A one-dimensional mixture of five Bose gases with contact repulsion

Spinless particles fill an infinite line, with ħ = 1, total density 1 and pair potentials λc δ(x − x′). We bound the ground-state energy per particle, E, at λ = 0.02, 0.1, 0.5 and 10.

Species | Density | Mass | c with A | c with B | c with C | c with D | c with E
A (boson) | 0.1 | 1 | 4 | 2 | 1 | 0 | 1
B (boson) | 0.1 | 2 | 2 | 5 | 2 | 1 | 4
C (boson) | 0.2 | 1 | 1 | 2 | 4 | 4 | 2
D (boson) | 0.5 | 1.25 | 0 | 1 | 4 | 4 | 3
E (boson) | 0.1 | 5 | 1 | 4 | 2 | 3 | 4

Bounds on E and e(γ) are rounded outwards (lower ones down, upper ones up). Gaps come from the printed numbers.

A Lieb–Liniger gas of density n, inverse mass μ and coupling g has the energy density μn³e(γ)/2, with γ = g/(μn). Here e rises from γ at weak coupling to π²/3, and is enclosed from its integral equation, at the unrounded γ. The lowest state of any symmetry is bosonic, so this is a lower bound for any set of species that share μ and g. Split H into such pieces, where the μ's of those that hold a species add to at most its 1/mass, and the g's of those that hold a pair to at most its λc. The pieces' energies add to a lower bound.

λ | Piece | n | μ | g | γ | e(γ) ≥ | Energy
0.02 | BCDE | 0.9 | 0.092 | 0.02 | 0.242 | 0.1949 | 0.006536
0.02 | ABE | 0.3 | 0.024 | 0.02 | 2.78 | 1.292 | 0.000419
0.02 | CDE | 0.8 | 0.084 | 0.02 | 0.298 | 0.2344 | 0.005041
0.02 | AB | 0.2 | 0.2 | 0.02 | 0.500 | 0.3659 | 0.000293
0.02 | CD | 0.7 | 0.624 | 0.04 | 0.0916 | 0.08035 | 0.008599
0.02 | A | 0.1 | 0.776 | 0.04 | 0.515 | 0.3754 | 0.000146
0.02 | B | 0.1 | 0.184 | 0.04 | 2.17 | 1.109 | 0.000102
So E ≥ 0.02113. Unused coupling: AC 0.02, BC 0.02, BE 0.04, DE 0.02, EE 0.02.
0.1 | BCDE | 0.9 | 0.12 | 0.1 | 0.926 | 0.6023 | 0.02634
0.1 | CDE | 0.8 | 0.075 | 0.07 | 1.17 | 0.7181 | 0.01379
0.1 | AB | 0.2 | 0.375 | 0.2 | 2.67 | 1.260 | 0.00189
0.1 | CD | 0.7 | 0.6 | 0.23 | 0.548 | 0.3948 | 0.04062
0.1 | A | 0.1 | 0.625 | 0.2 | 3.20 | 1.403 | 0.00044
0.1 | B | 0.1 | 0.005 | 0.2 | 400 | 3.257 | 0.00001
0.1 | E | 0.1 | 0.005 | 0.23 | 460 | 3.261 | 0.00001
So E ≥ 0.0831. Unused coupling: AC 0.1, AE 0.1, BC 0.1, BE 0.3, CE 0.03, DE 0.13.
0.5 | BCDE | 0.9 | 0.17 | 0.5 | 3.27 | 1.420 | 0.0880
0.5 | CDE | 0.8 | 0.03 | 0.11 | 4.58 | 1.696 | 0.0130
0.5 | AB | 0.2 | 0.33 | 1 | 15.2 | 2.577 | 0.0034
0.5 | CD | 0.7 | 0.6 | 1.39 | 3.31 | 1.430 | 0.1471
0.5 | A | 0.1 | 0.67 | 1 | 14.9 | 2.569 | 0.0009
So E ≥ 0.252. Unused coupling: AC 0.5, AE 0.5, BB 1, BC 0.5, BE 1.5, CE 0.39, DE 0.89, EE 1.39.
10 | BCDE | 0.9 | 0.2 | 4.6 | 25.6 | 2.832 | 0.2065
10 | BCD | 0.8 | 0.3 | 5.39 | 22.5 | 2.777 | 0.2133
10 | AC | 0.3 | 0.2 | 3.3 | 55.0 | 3.063 | 0.0083
10 | CD | 0.7 | 0.3 | 26.71 | 127 | 3.188 | 0.1640
10 | A | 0.1 | 0.8 | 36.7 | 459 | 3.261 | 0.0013
So E ≥ 0.593. Unused coupling: AB 20, AC 6.7, AE 10, BB 40.01, BC 10.01, BD 0.01, BE 35.4, CD 3.3, CE 15.4, DD 3.3, DE 25.4, EE 35.4.

From above, a group of species shares one Lieb–Liniger wavefunction, with μ averaged over its particles and g over its pairs. Groups that overlap are independent, and add the mean field λc n n′ for each two of their species. Separate domains divide the line; n is then the density inside one, and its energy is weighted by its share.

λ | Group | Domain (share) | n | μ | g | γ | e(γ) ≤ | Energy
0.02 | A | 1 (0.68) | 5/34 | 1 | 0.08 | 0.544 | 0.39269 | 0.000425
0.02 | B | 1 (0.68) | 5/34 | 0.5 | 0.1 | 1.36 | 0.80391 | 0.000435
0.02 | D | 1 (0.68) | 25/34 | 0.8 | 0.08 | 0.136 | 0.11592 | 0.012535
0.02 | C | 2 (0.32) | 0.625 | 1 | 0.08 | 0.128 | 0.10963 | 0.004282
0.02 | E | 2 (0.32) | 5/16 | 0.2 | 0.08 | 1.28 | 0.76910 | 0.000751
Mean field adds 0.004559, so E ≤ 0.02299.
0.1 | A | 1 (0.68) | 5/34 | 1 | 0.4 | 2.72 | 1.276 | 0.00138
0.1 | B | 1 (0.68) | 5/34 | 0.5 | 0.5 | 6.80 | 2.020 | 0.00109
0.1 | D | 1 (0.68) | 25/34 | 0.8 | 0.4 | 0.680 | 0.4716 | 0.05099
0.1 | C | 2 (0.32) | 0.625 | 1 | 0.4 | 0.640 | 0.4490 | 0.01754
0.1 | E | 2 (0.32) | 5/16 | 0.2 | 0.4 | 6.40 | 1.972 | 0.00193
Mean field adds 0.02279, so E ≤ 0.0958.
0.5 | AB | 1 (0.67) | 20/67 | 0.75 | 1.625 | 7.26 | 2.072 | 0.0138
0.5 | D | 1 (0.67) | 50/67 | 0.8 | 2 | 3.35 | 1.441 | 0.1605
0.5 | CE | 2 (0.33) | 10/11 | 11/15 | 14/9 | 2.33 | 1.161 | 0.1055
Mean field adds 0.0373, so E ≤ 0.318.
10 | A | 1 (0.58) | 5/29 | 1 | 40 | 232 | 3.234 | 0.0048
10 | D | 1 (0.58) | 25/29 | 0.8 | 40 | 58.0 | 3.075 | 0.4570
10 | B | 2 (0.1) | 1 | 0.5 | 50 | 100 | 3.163 | 0.0791
10 | C | 3 (0.25) | 0.8 | 1 | 40 | 50.0 | 3.043 | 0.1948
10 | E | 4 (0.07) | 10/7 | 0.2 | 40 | 140 | 3.198 | 0.0653
So E ≤ 0.801.

Method | λ = 0.02 | λ = 0.1 | λ = 0.5 | λ = 10
E ≥, pieces of one species (0.04 s per λ) | 0.01013 | 0.0378 | 0.100 | 0.173
E ≥, pieces of up to two species (0.2 s) | 0.01812 | 0.0712 | 0.211 | 0.443
E ≥, pieces of up to three species (0.3 s) | 0.02099 | 0.0827 | 0.251 | 0.588
E ≥, pieces of up to four species (0.4 s) | 0.02113 | 0.0831 | 0.252 | 0.593
E ≥, pieces of up to five species (0.4 s) | 0.02113 | 0.0831 | 0.252 | 0.593
E ≤, all independent | 0.02554 | 0.1149 | 0.486 | 7.874
E ≤, one group | 0.02518 | 0.1085 | 0.383 | 1.140
E ≤, all apart | 0.03519 | 0.1450 | 0.465 | 1.122
E ≤, best grouping | 0.02299 | 0.0958 | 0.318 | 0.801
best gap/upper bound | 8.1% | 13% | 21% | 26%